Young-diagram inequalities for an SU(4) strip with two sites, one triangle and one square per cell

For each n ∈ ℤ, the sites aₙ and bₙ have four states (colours), P swaps two sites, and

H = Σₙ [P(aₙ, bₙ) + P(aₙ, aₙ₊₁) + 2 [P(aₙ, aₙ₊₂) + P(bₙ, bₙ₊₂)]].

Bound the ground-state energy per cell, e, in exact rationals.

Bounds are rounded outwards (lower ones down, upper ones up), but values after ≈ are rounded to the nearest. The gap and percentages come from the printed bounds.

Averaged over n, let x = ⟨P(aₙ, bₙ)⟩, y = ⟨P(aₙ, aₙ₊₁)⟩, z = ⟨P(aₙ, aₙ₊₂)⟩ and u = ⟨P(bₙ, bₙ₊₂)⟩, so that e = x + y + 2z + 2u. A block here is two groups of sites, with one coupling inside each and one between them. The sum P(A) of all swaps in a group equals Σ(column − row) over the boxes of its Young diagram, which has at most four rows and is written by row lengths. The swaps across are P(A; B) = P(A ∪ B) − P(A) − P(B), and α⊗β → γ gives the diagrams of A, B and A ∪ B. A block's lowest level, averaged over its images under the lattice's symmetries, is a linear inequality on the means, and a linear program combines these.

Single bonds give x ≥ −1, y ≥ −1, z ≥ −1 and u ≥ −1, so e ≥ −1 − 1 − 2 − 2 = −6. Such blocks of three or four gain nothing in x, y, z and u alone.

Blocks of five sites:
- P(a₁, a₂, b₃, a₅; a₃) is least for [211]⊗[1] → [2111], at −5 + 2 = −3, so x + y + 2z ≥ −3 (the last optimum had −4).
Then e = (x + y + 2z) + 2u ≥ −3 − 2 = −5. An optimal point is x = −3/4, y = −3/4, z = −3/4, u = −1. Such blocks of six gain nothing in x, y, z and u alone.

Bring in the uncoupled p = ⟨P(aₙ, bₙ₊₂) + P(bₙ, aₙ₊₂)⟩/2 and q = ⟨P(aₙ, aₙ₊₄)⟩, which must cancel in the end:
- P(a₁, a₂, b₃, a₄, a₅; a₃) is least for [221]⊗[1] → [2211], at −5 + 2 = −3, tied with [311]⊗[1] → [3111], so x + 2y + 2z ≥ −3 (was −15/4).
- 2P(b₁, a₃, a₅; a₁, b₃) − P(a₁, b₃) is least for [111]⊗[2] → [2111], at 2(−5 + 3 − 1) − 1 = −7, tied with [21]⊗[11] → [2111] and [21]⊗[2] → [221], so 4x + 2z + 2u + p + 2q ≥ −7.
- 3P(a₁, b₃, a₅; a₃) − P(a₁, b₃, a₅) is least for [111]⊗[1] → [1111], at 3(−6 + 3) − (−3) = −6, tied with [21]⊗[1] → [211] and [3]⊗[1] → [31], so 3x + 6z − 2p − q ≥ −6.
- 2P(a₁, a₅; a₃) − P(a₁, a₅) is least for [11]⊗[1] → [111], at 2(−3 + 1) − (−1) = −3, tied with [2]⊗[1] → [21], so 4z − q ≥ −3.
Then e = (1/2)(x + 2y + 2z) + (1/11)(4x + 2z + 2u + p + 2q) + (1/22)(3x + 6z − 2p − q) + (3/22)(4z − q) + (20/11)u ≥ −3/2 − 7/11 − 3/11 − 9/22 − 20/11 = −51/11 ≈ −4.6364. An optimal point is x = −10/33, y = −4/11, z = −65/66, u = −1, p = 2/33, q = −31/33.

Bring in the uncoupled r = ⟨P(aₙ, aₙ₊₃)⟩ and t = ⟨P(bₙ, bₙ₊₄)⟩, which must cancel in the end:
- 2P(b₁, b₃, a₅; a₃, b₅) − P(a₃, b₅) is least for [111]⊗[2] → [2111], at 2(−5 + 3 − 1) − 1 = −7, tied with [21]⊗[11] → [2111] and [21]⊗[2] → [221], so 4x + 2z + 2u + p + 2t ≥ −7.
- 3P(b₁, a₃, b₅; b₃) − P(b₁, a₃, b₅) is least for [111]⊗[1] → [1111], at 3(−6 + 3) − (−3) = −6, tied with [21]⊗[1] → [211] and [3]⊗[1] → [31], so 3x + 6u − 2p − t ≥ −6.
- P(a₁, a₂, a₃, a₄, a₅) is least in [2111], at −1 − 2 − 3 + 1 = −5, so 4y + 3z + q + 2r ≥ −5.
- 2P(a₂, a₃, a₅; a₁, a₄) − P(a₁, a₄) is least for [111]⊗[2] → [2111], at 2(−5 + 3 − 1) − 1 = −7, tied with [21]⊗[11] → [2111] and [21]⊗[2] → [221], so 6y + 4z + 2q − r ≥ −7.
- 2P(b₁, b₅; b₃) − P(b₁, b₅) is least for [11]⊗[1] → [111], at 2(−3 + 1) − (−1) = −3, tied with [2]⊗[1] → [21], so 4u − t ≥ −3.
Then e = (53/394)(x + 2y + 2z) + (31/197)(4x + 2z + 2u + p + 2t) + (31/394)(3x + 6u − 2p − t) + (9/197)(4y + 3z + q + 2r) + (18/197)(6y + 4z + 2q − r) + (45/197)(4z − q) + (53/197)u + (93/394)(4u − t) ≥ −159/394 − 217/197 − 93/197 − 45/197 − 126/197 − 135/197 − 53/197 − 279/394 = −888/197 ≈ −4.5076. An optimal point is x = −65/197, y = −97/197, z = −166/197, u = −1, p = 1/197, q = −73/197, r = −13/197, t = −1.

All two-group blocks of up to six among nine consecutive sites (ordered a₁, b₁, a₂, …), with 13 unknowns, stay at −888/197. The uncoupled p, q, r and t were picked with hindsight, by trying subsets of the means in this program's certificate.

From above, take products of antisymmetrized blocks. A swap is −1 inside one, and between blocks its mean is the chance of equal colours. Periods of 1, 2, 3 and 4 cells were searched.
- Single sites, repeated every three cells: give colour 1 to a₁, b₂, colour 2 to b₁, a₂, colour 3 to a₃ and colour 4 to b₃. Then x = 0, y = 0, z = 0 and u = 0, so e ≤ 0.
- Pairs, repeated every three cells: antisymmetrize a₁a₃ in colours {1, 2} and b₁b₃ in colours {3, 4}; give colour 1 to b₂ and colour 3 to a₂. Then x = 0, y = (2×0 + 1/2)/3 = 1/6, z = (−1 + 2×0)/3 = −1/3 and u = (−1 + 2×0)/3 = −1/3, so e ≤ −7/6 ≈ −1.1667.
- Up to four sites, repeated every four cells: antisymmetrize a₁b₁a₃b₃ in a singlet and a₂b₂a₄b₄ in a singlet. Then x = −1, y = 1/4, z = (−2×1 + 2×1/4)/4 = −3/8 and u = (−2×1 + 2×1/4)/4 = −3/8, so e ≤ −9/4 = −2.25.

Numerically, weighted clusters of 8 sites certify e ≥ −5.020 (1 s), and a matrix-product state of bond dimension 32 certifies e ≤ −2.327 (15 s). The gap between the rational bounds −888/197 and −9/4 is 2.26, about 59% of the best upper bound's depth below the infinite-temperature energy of 1.5.

The matrix-product state has x = −0.325, y = −0.142, z = −0.428, u = −0.502, p = 0.168, q = 0.172, r = 0.545 and t = 0.176 (uncertified).

With coupling J on the z and u bonds, e = x + y + Jz + Ju. Keep to coupled pairs. Other blocks then matter too:
- 2P(a₁, a₃; a₂) − P(a₁, a₃) is least for [11]⊗[1] → [111], at 2(−3 + 1) − (−1) = −3, tied with [2]⊗[1] → [21], so 4y − z ≥ −3.

J | optimal x, y, z, u | e ≥
0 to 1 | −1, −4/5, −1/5, −1 | −9/5 − (6/5)J
1 to 4 | −1, 0, −1, −1 | −1 − 2J